Lattice gas on a chain with the infinite-range repulsion 243(1/3)ʳ

Each site of an infinite chain holds at most one classical particle, and every pair at distance r costs V(r) = 243(1/3)ʳ. Bound the least energy per site, E₀, over all configurations of density θ = 2/9, 4/15, 2/5, 3/7 or 4/7.

Bounds, including those on the terms of a sum, are rounded outwards (lower ones down, upper ones up). Values marked “about” are rounded to the nearest, and percentages come from the printed numbers.

Number the particles along the chain. The distance from one to its k-th successor is an integer with mean k/θ. If a potential U is convex, Jensen's inequality says that it costs least when that distance takes only the two nearest integers. Summing over k gives Hubbard's lower bound. Here V is convex, with second differences 36, 12, 4, …, so take U = V.

At θ = 2/9, k = 1 to 2 cost at least (U(4) + U(5))/2 = 2 and U(9) ≥ 0.012345 per particle. Each further 2 in k adds 9 to the distances, and all those terms add at least 0.000102. The sum, times θ, gives E₀ ≥ 0.44721. Particles at ⌊k/θ⌋ repeat 100010000 and have just these distances, so they are a ground state, and the same series, rounded up, gives E₀ ≤ 0.44722. Allowing real distances k/θ would give about 0.38766, which is 13% below that, and keeping only k = 1 would give 0.44444, or 0.62% below. The bound has a kink in θ wherever k/θ is an integer r, so the chemical potential jumps by Σ r[V(r−1) − 2V(r) + V(r+1)], here over r = 9, 18, …, which is about 0.148.

At θ = 4/15, k = 1 to 4 cost at least (U(3) + 3U(4))/4 = 4.5, (U(7) + U(8))/2 ≥ 0.0740, (3U(11) + U(12))/4 ≥ 0.0011 and U(15) ≥ 0.000016 per particle. Each further 4 in k adds 15 to the distances, and all those terms add at least 0.00000031. The sum, times θ, gives E₀ ≥ 1.2200. Particles at ⌊k/θ⌋ repeat 100100010001000 and have just these distances, so they are a ground state, and the same series, rounded up, gives E₀ ≤ 1.2201. Allowing real distances k/θ would give about 1.0702, which is 12% below that, and keeping only k = 1 would give 1.2000, or 1.6% below. The jump in chemical potential is a sum over r = 15, 30, …, which is about 0.000339.

At θ = 2/5, k = 1 to 2 cost at least (U(2) + U(3))/2 = 18 and U(5) = 1 per particle. Each further 2 in k adds 5 to the distances, and all those terms add at least 0.0785. The sum, times θ, gives E₀ ≥ 7.6314. Particles at ⌊k/θ⌋ repeat 10100 and have just these distances, so they are a ground state, and the same series, rounded up, gives E₀ ≤ 7.6315. Allowing real distances k/θ would give about 6.6628, which is 13% below that, and keeping only k = 1 would give 7.2000, or 5.7% below. The jump in chemical potential is a sum over r = 5, 10, …, which is about 6.72.

At θ = 3/7, k = 1 to 3 cost at least (2U(2) + U(3))/3 = 21, (U(4) + 2U(5))/3 ≥ 1.6666 and U(7) ≥ 0.1111 per particle. Each further 3 in k adds 7 to the distances, and all those terms add at least 0.0104. The sum, times θ, gives E₀ ≥ 9.7663. Particles at ⌊k/θ⌋ repeat 1010100 and have just these distances, so they are a ground state, and the same series, rounded up, gives E₀ ≤ 9.7664. Allowing real distances k/θ would give about 8.6929, which is 11% below that, and keeping only k = 1 would give 9.0000, or 7.8% below. The jump in chemical potential is a sum over r = 7, 14, …, which is about 1.04.

At θ = 4/7, k = 1 to 4 cost at least (U(1) + 3U(2))/4 = 40.5, (U(3) + U(4))/2 = 6, (3U(5) + U(6))/4 ≥ 0.8333 and U(7) ≥ 0.1111 per particle. Each further 4 in k adds 7 to the distances, and all those terms add at least 0.0217. The sum, times θ, gives E₀ ≥ 27.123. Particles at ⌊k/θ⌋ repeat 1101010 and have just these distances, so they are a ground state, and the same series, rounded up, gives E₀ ≤ 27.124. Allowing real distances k/θ would give about 23.783, which is 12% below that, and keeping only k = 1 would give 23.142, or 15% below. The jump in chemical potential is a sum over r = 7, 14, …, which is about 1.04.